Closed-walk bounds for the Γ-matrix Kitaev model on a bond-depleted simple cubic lattice, K = (1, 1, 1)

Spins 3/2, each with five anticommuting Hermitian matrices Γ that square to 1, sit on an infinite simple cubic lattice with 4/9 of its bonds removed. Its 3D cell has three sites (A1, A2, B), and A1(1,0,0) is A1 shifted by (1,0,0) cells. Each cell's five bonds form three symmetry classes:
class 1, K₁ = 1: A1–A1(1,0,0), A2–A2(0,1,0) (making chains)
class 2, K₂ = 1: A1–B(0,0,1), A2–B (making three-site paths)
class 3, K₃ = 1: A1–A2 (making dimers)
A site uses a different Γ for each of its bonds in H = Σ K ΓᵢΓⱼ. Bound the ground-state energy per site, e, without assuming a flux sector.

Bounds are rounded outwards (lower ones down, upper ones up). Gaps come from the printed bounds.

Kitaev's mapping turns H into free Majorana fermions with conserved bond signs uᵢⱼ = −uⱼᵢ = ±1. For the best signs, e = −⟨|ε|⟩/2, averaged over the eigenvalues ε of Mᵢⱼ = iKuᵢⱼ. Row sums show |ε| ≤ 4. The moments μₙ = ⟨εⁿ⟩ count closed walks, and odd loops cancel against their reverses. Let w₁, w₂, w₃, w₄, w₅ be the mean product of iu around these loops, from −1 (π flux) to 1:
w₁: A1–A2–A2(0,1,0)–A1(0,1,0)–B(0,1,1)–A2(0,1,1)–A2(0,0,1)–B(0,0,1), two octagons a cell
w₂: A1–A2–A2(0,1,0)–A1(0,1,0)–A1(1,1,0)–A2(1,1,0)–A2(1,0,0)–A1(1,0,0), one octagon a cell
w₃: A1–A1(1,0,0)–A2(1,0,0)–A2(1,1,0)–A1(1,1,0)–A1(0,1,0)–B(0,1,1)–A2(0,1,1)–A2(0,0,1)–B(0,0,1), four decagons a cell
w₄: A1–A2–A2(0,1,0)–A1(0,1,0)–A1(1,1,0)–A1(2,1,0)–A2(2,1,0)–A2(2,0,0)–A1(2,0,0)–A1(1,0,0), two decagons a cell
w₅: A1–A2–A2(0,1,0)–A2(0,2,0)–A1(0,2,0)–B(0,2,1)–A2(0,2,1)–A2(0,1,1)–A2(0,0,1)–B(0,0,1), two decagons a cell
With ΣK² = 4 at A1 and 2 at B,
  μ₂ = 10/3
  μ₄ = 62/3
  μ₆ = 460/3
  μ₈ = 3710/3 + (32/3)w₁ + (16/3)w₂
  μ₁₀ = 31420/3 + (800/3)w₁ + 160w₂ + (80/3)w₃ + (40/3)w₄ + (40/3)w₅
  μ₁₂ = 274892/3 + 4480w₁ + 3040w₂ + 832w₃ + 480w₄ + 416w₅ + 176v
where −1 ≤ v ≤ 1 averages the 22 further loops a cell that 12 steps can trace.

Cauchy–Schwarz gives e ≥ −√μ₂/2 ≥ −0.9129. An even polynomial that touches t = |ε| from above at 1 and 3 uses more:
  171 + 235t² − 23t⁴ + t⁶ − 384t = (t − 1)²(t − 3)²(19 + 8t + t²) ≥ 0.
Averaging gives 384⟨|ε|⟩ ≤ 1897/3 for any flux. So e ≥ −1897/2304 > −0.8234.

For a trial sector, take u = 1 along each bond as listed, but −1 on A2–A2(0,1,0) and A1–A2, repeated by (1,1,0), (1,−1,0) and (0,0,1). Then w₁ = −1, w₂ = −1, w₃ = 1, w₄ = 1 and w₅ = 1, and this sector has μ₄ = 62/3 and μ₆ = 460/3. Hölder's inequality gives e ≤ −√(μ₂³/μ₄)/2 ≤ −0.6693, and polynomials under |ε| of degree 8, 12, 16 and 32 give −0.7495, −0.7742, −0.7850 and −0.7963. An uncertified band sum is −0.7989.

Any even polynomial above |ε| on [0, 4] bounds e from below once every loop is given its worst flux. A linear program picks one of each degree, and Sturm's theorem checks it. The last two columns describe the uncertified optimum, and like the gap they use the loop relations.
degree | loop types | e ≥ | with loop relations | relative gap to −0.7963 | touches at t | w₁, w₂, w₃, w₄
2 | 0 | −0.9129 | −0.9129 | 15% | 1.8 | –
4 | 0 | −0.8703 | −0.8703 | 9.3% | 1.6, 4.0 | –
6 | 0 | −0.8195 | −0.8195 | 2.9% | 1.1, 2.8 | –
8 | 2 | −0.8153 | −0.8153 | 2.4% | 1.0, 2.7, 4.0 | −1, −1
10 | 5 | −0.8072 | −0.8071 | 1.4% | 0.8, 2.1, 2.9 | −1, −1, 1, 1
12 | 13 | −0.8063 | −0.8057 | 1.2% | 0.8, 2.0, 2.9, 4.0 | −1, −1, 1, 1
14 | 34 | −0.8052 | −0.8027 | 0.80% | 0.7, 1.6, 2.6, 3.1 | −1, −1, 1, 1
16 | 105 | −0.8052 | −0.8022 | 0.74% | 0.7, 1.6, 2.6, 3.0, 4.0 | −1, −1, 1, 1
The 3686 loop relations at degree 16 are among the linear inequalities that follow when two loops' signs fix that of a third.

The best lower bound is the table's entry for degree 16 with loop relations, from a separate polynomial that isn't printed. So −0.8022 ≤ e ≤ −0.7963. At degree 16 with the loop relations, w₁ ≥ 0.3 would force e ≥ −0.7962, so over 35% of those octagons have π flux. The 0.0059 between the bounds is too wide for this energy argument to fix the sign of w₁, w₂ or w₃. Only w₁, w₂ and w₃ were tested in this way.